A moment hierarchy for spins 3/2 on a gyroelongated triangular cupola

All 15 sites have spin s = 3/2. H = Σ J Sᵢ·Sⱼ over 33 bonds:
J = 1 on the path 1–2–…–12, 1–6, 1–7, 1–8, 1–13, 2–8, 2–9, 2–13, 3–9, 3–10, 3–14, 4–10, 4–11, 4–14, 5–11, 5–12, 5–15, 6–12, 6–15, 7–12, 13–14, 13–15, 14–15
It has 1.1×10⁹ states and 6 site symmetries. Enclose its ground-state energy E₀.

Bounds, including those in the coupled state's steps, are rounded outwards (lower ones down, upper ones up). Gaps and percentages come from the printed bounds.

Luttinger–Tisza. As a matrix, J + diag(μ) ⪰ 0 for μ = 2.46 on {1…6}, 1.65 on {7,9,11}, 2.48 on {8,10,12} and 2.43 on {13,14,15}. Then H + ½Σ μSᵢ² is a sum of squares, and E₀ ≥ −½Σ μ s(s+1) = −½(6×2.46×3.75 + 3×1.65×3.75 + 3×2.48×3.75 + 3×2.43×3.75) ≥ −64.575. With s² instead, unentangled states have ⟨H⟩ ≥ −38.745.

Or split H into solvable pieces and their symmetry images, and add up the minima. S(A) sums the spins on the sites A:
  0.5 S(1,2,13)² ≥ 0.5×(1/2)×(3/2) = 0.375; likewise S(3,4,14)² and S(5,6,15)²
  0.5 S(1,7,8)² ≥ 0.5×(1/2)×(3/2) = 0.375; likewise S(2,8,9)², S(3,9,10)², S(4,10,11)², S(5,11,12)² and S(6,7,12)²
  0.5 S(13,14,15)² ≥ 0.5×(1/2)×(3/2) = 0.375
  S₁·S₆ ≥ −(3/2)×(3/2 + 1) = −3.75; likewise S₂·S₃ and S₄·S₅
Subtract the squares' s(s+1) terms, 15×3.75 = 56.25. So E₀ ≥ 3×0.375 + 6×0.375 + 0.375 − 3×3.75 − 56.25 = −63.75. Luttinger–Tisza's optimum would make 0.5 S(13,14,15)² ≈ 0.00, below its minimum.

From above, couple spins of sizes a and b to c (a ⊗ b → c), step by step. In a coupled state Sᵢ acts as gᵢS(A) (projection theorem), with g = 1 at first. Joining A to B adds the energy K times the product S(A)·S(B), where K = Σ J gᵢgⱼ over the bonds between them:
  Align S(1,9,12,15) to 6: g = 1/4.
  Align S(2,10,14) to 9/2: g = 1/3.
  Align S(5,7) to 3: g = 1/2.
  Align S(6,8,11,13) to 6: g = 1/4.
  S(2,10,14) with S₃, 9/2 ⊗ 3/2 → 3: product (12 − 24.75 − 3.75)/2 = −8.25, K = 3×1×(1/3) = 1, energy −8.25; g scales by (24.75 − 8.25)/12 = 11/8 and −3/8.
  S(2,3,10,14) with S(5,7), 3 ⊗ 3 → 6: product (42 − 12 − 12)/2 = 9, K = 0, energy 0; g scales by 1/2 and 1/2.
  S(2,3,5,7,10,14) with S₄, 6 ⊗ 3/2 → 9/2: product (24.75 − 42 − 3.75)/2 = −10.5, K = 1×(−3/16) + 1×(1/4) + 2×1×(11/48) = 25/48, energy −175/32; g scales by (42 − 10.5)/24.75 = 14/11 and −3/11.
  S(1,9,12,15) with S(6,8,11,13), 6 ⊗ 6 → 5: product (30 − 42 − 42)/2 = −27, K = 8×1×(1/4)×(1/4) = 0.5, energy −13.5; g scales by 1/2 and 1/2.
  S(1,6,8,9,11,12,13,15) with S(2,3,4,5,7,10,14), 5 ⊗ 9/2 → 1/2: product (0.75 − 30 − 24.75)/2 = −27, K = 8×1×(1/8)×(7/24) + 8×1×(1/8)×(7/22) + 1×(−21/88)×(1/8) + 1×(−3/11)×(1/8) = 1153/2112, energy < −14.740.
So E₀ ≤ −8.25 − 175/32 − 13.5 − 14.740 < −41.958, with S = 1/2.

Matrix-product states of spin 1/2 keeping 10, 30, 100 and 300 multiplets (23 s) certify E₀ ≤ −45.339, −47.099, −47.687 and −47.771. From below, minimize ⟨H⟩ over moments that obey ⟨O†O⟩ ≥ 0 for O in a growing span of operators, and two commutator conditions that any ground state meets. Quadratics are Sᵢ·Sⱼ, Sᵢ×Sⱼ and the symmetric traceless tensors SᵢᵃSⱼᵇ (also with i = j). Gaps are relative to the best trial energy, −47.771:
  the identity and the 15 spins, which is Luttinger–Tisza with the best μ (22 moments, <0.1 s): E₀ ≥ −64.368, gap 35%
  + quadratics on the 33 bonds (347 moments, 0.1 s): E₀ ≥ −50.634, gap 6.0%
  + quadratics on 78 pairs within distance 2 (942 moments, 0.9 s): E₀ ≥ −49.920, gap 4.5%
  + quadratics on all 105 pairs (996 moments, 2 s): E₀ ≥ −49.771, gap 4.2%
  + ⟨[H, Sᵢ·Sⱼ×Sₖ]⟩ = 0 (996 moments, 2 s): E₀ ≥ −49.697, gap 4.0%
  + ⟨[O†, [H, O]]⟩ ≥ 0 (996 moments, 6 s): E₀ ≥ −49.420, gap 3.5%
So −3.2947 ≤ E₀/15 ≤ −3.1847. Entanglement gains at least −38.745 + 47.771 = 9.026, and the enclosure's width, 1.649, is 18% of that.

The quadratics gain 14.597 in reaching −49.771. That bound falls to −51.520 (12% of the gain lost) without Sᵢ·Sⱼ, falls to −59.621 (67% of the gain lost) without Sᵢ×Sⱼ and falls to −49.796 (under 1% of the gain lost) without the tensors.

Uncertified mean ⟨Sᵢ·Sⱼ⟩ in the last relaxation (trial state in brackets), for 42 of the 105 pairs:
  distance 1: −0.19 (−0.03) on 3 pairs like 1–2, −2.49 (−2.40) on 3 pairs like 1–6, −0.66 (−0.68) on 6 pairs like 1–7, −1.43 (−1.62) on 6 pairs like 1–8, −1.99 (−1.95) on 6 pairs like 1–13, −2.08 (−1.79) on 6 pairs like 7–8, −1.47 (−1.41) on 3 pairs like 13–14
  distance 2: −0.65 (−0.83) on 6 pairs like 1–3
  distance 3: 1.15 (1.35) on 3 pairs like 1–4
The pieces' gap of 33% arises as the trial state's unrounded correlations give 0.5 S(1,2,13)² ≈ 1.7 against 0.375, 0.5 S(1,7,8)² ≈ 1.5 against 0.375, 0.5 S(13,14,15)² ≈ 1.4 against 0.375 and S₁·S₆ ≈ −2.4 against −3.75.

With ⟨H⟩ at most the trial energy, quadratics and commutators certify that in any ground state ⟨Sᵢ·Sⱼ⟩, averaged over the 3 pairs like 1–2, is in [−1.9, 1.37], which leaves its sign open. Likewise S(S+1) ≤ 8.9, so the total spin is at most 5/2.